Lowest level of an octomino with free, repulsive and attractive walls

A B ·
C D E
F G H

In the union of these 8 unit squares, a particle has the energy ∫|∇ψ|² + ∮αψ², so that ∂ψ/∂n + αψ = 0 on the boundary. Here α = −2 along the top of AB; α = 0.5 along the right of B and the right of EH; and α = 0 (free, or Neumann) on every other wall. Bound the lowest eigenvalue λ, in the continuum, and decide its sign. How does λ respond to a change of one wall?

Bounds are rounded outwards (lower ones down, upper ones up). Gaps come from the printed numbers.

A constant ψ gives λ ≤ (0.5×3 − 2×2)/8 = −5/16. Along a straight run of squares, the energy per unit probability is at least the lowest level of an interval with the same length and end coefficients.

direction | runs | length | α at the ends | level ≥
along x | AB | 2 | 0, 0.5 | 0.1850
along x | CDE, FGH | 3 | 0, 0.5 | 0.1085
along y | ACF, BDG | 3 | −2, 0 | −4.0001
along y | EH | 2 | 0, 0 | 0

No square's two runs are cheaper than C's, so slicing gives λ ≥ −3.8916.

From above, try a piecewise bilinear ψ with these corner values:

19 17 12  ·
 2  2  1  0
 0  0  0  0
 0  0  0  0

Summed over A to H, ∫|∇ψ|² = (1546 + 1084 + 24 + 16 + 4 + 0 + 0 + 0)/6 = 1337/3 and ∫ψ² = (4372 + 2842 + 48 + 28 + 4 + 0 + 0 + 0)/36 = 3647/18. The integral of ψ² is 1610/3 where α = −2 and 157/3 where α = 0.5. So λ ≤ −10827/3647 ≤ −2.968.

Hersch's method gives each shared edge its own number p, and adds p∫ψ² over that edge to the energy on one side and −p∫ψ² on the other, which changes nothing in total. Each square then separates into intervals with these Robin coefficients at their ends (α at walls), and λ is at least the lowest square's level. The table gives each interval's two coefficients and its ground state, with rounded constants and coordinates measured within the square, and adds up the exact levels, each rounded down.

square | x ends: ground state | y ends: ground state | level ≥
A | (0, 0.204): cos(0.437x) | (1.989, −2): cosh(2.00y + 2.9) | 0.1908 − 4.0009 = −3.8101
B | (−0.204, 0.5): cos(0.420x + 0.45) | (2.183, −2): sinh(2.00y + 1.6) | 0.1763 − 3.9869 = −3.8106
C | (0, 0.156): cos(0.385x) | (1.973, −1.989): cosh(1.99y + 2.7) | 0.1482 − 3.9574 = −3.8092
D | (−0.156, 2.18): sin(0.989(1−x) + 0.43) | (1.849, −2.183): cosh(2.19y + 1.2) | 0.9772 − 4.7857 = −3.8085
E | (−2.18, 0.5): cosh(2.21(1−x) + 0.23) | (1.791, 0): cos(1.04(1−y)) | −4.8982 + 1.0885 = −3.8097
F | (0, 0.404): cos(0.596x) | (0, −1.973): cosh(2.04y) | 0.3550 − 4.1647 = −3.8097
G | (−0.404, 0.523): sinh(0.298(1−x) + 0.65) | (0, −1.849): cosh(1.93y) | −0.0888 − 3.7203 = −3.8091
H | (−0.523, 0.5): cosh(0.535(1−x) + 1.7) | (0, −1.791): cosh(1.88y) | −0.2867 − 3.5229 = −3.8096

Hence λ ≥ −3.8106, set by B. Subdividing tightens this. Each row below uses the optimal p on its grid for the lower bound, and Rayleigh–Ritz with piecewise biquadratic functions for the upper one. The best trial state's kinetic energy is 4.08. Graded parts grow as 1:3:5:… from both ends.

parts per side | numbers p | functions | lower | upper | gap/kinetic energy | time
1 | 10 | 45 | −3.8102 | −3.7458 | 1.6% | 6 ms
2 equal | 52 | 153 | −3.8094 | −3.8027 | 0.16% | 10 ms
4 graded | 232 | 561 | −3.8086 | −3.8071 | 0.037% | 20 ms
8 graded | 976 | 2145 | −3.80834 | −3.80815 | 0.0047% | 70 ms
16 graded | 4000 | 8385 | −3.808265 | −3.808231 | 0.00083% | 0.3 s

The attraction pulls λ below zero, which the constant trial state is the first to prove.

With a single wall changed, the same two methods give these enclosures of λ, for each of the six walls.

wall | α | lower | upper
top of AB | −2 → 0 | 0.1302 | 0.1303
right of EH | 0.5 → 0 | −3.809 | −3.808
right of B | 0.5 → 0 | −3.987 | −3.985
top of E | 0 → ∞ | −3.801 | −3.798
left of ACF | 0 → ∞ | −2.956 | −2.955
bottom of FGH | 0 → ∞ | −3.809 | −3.808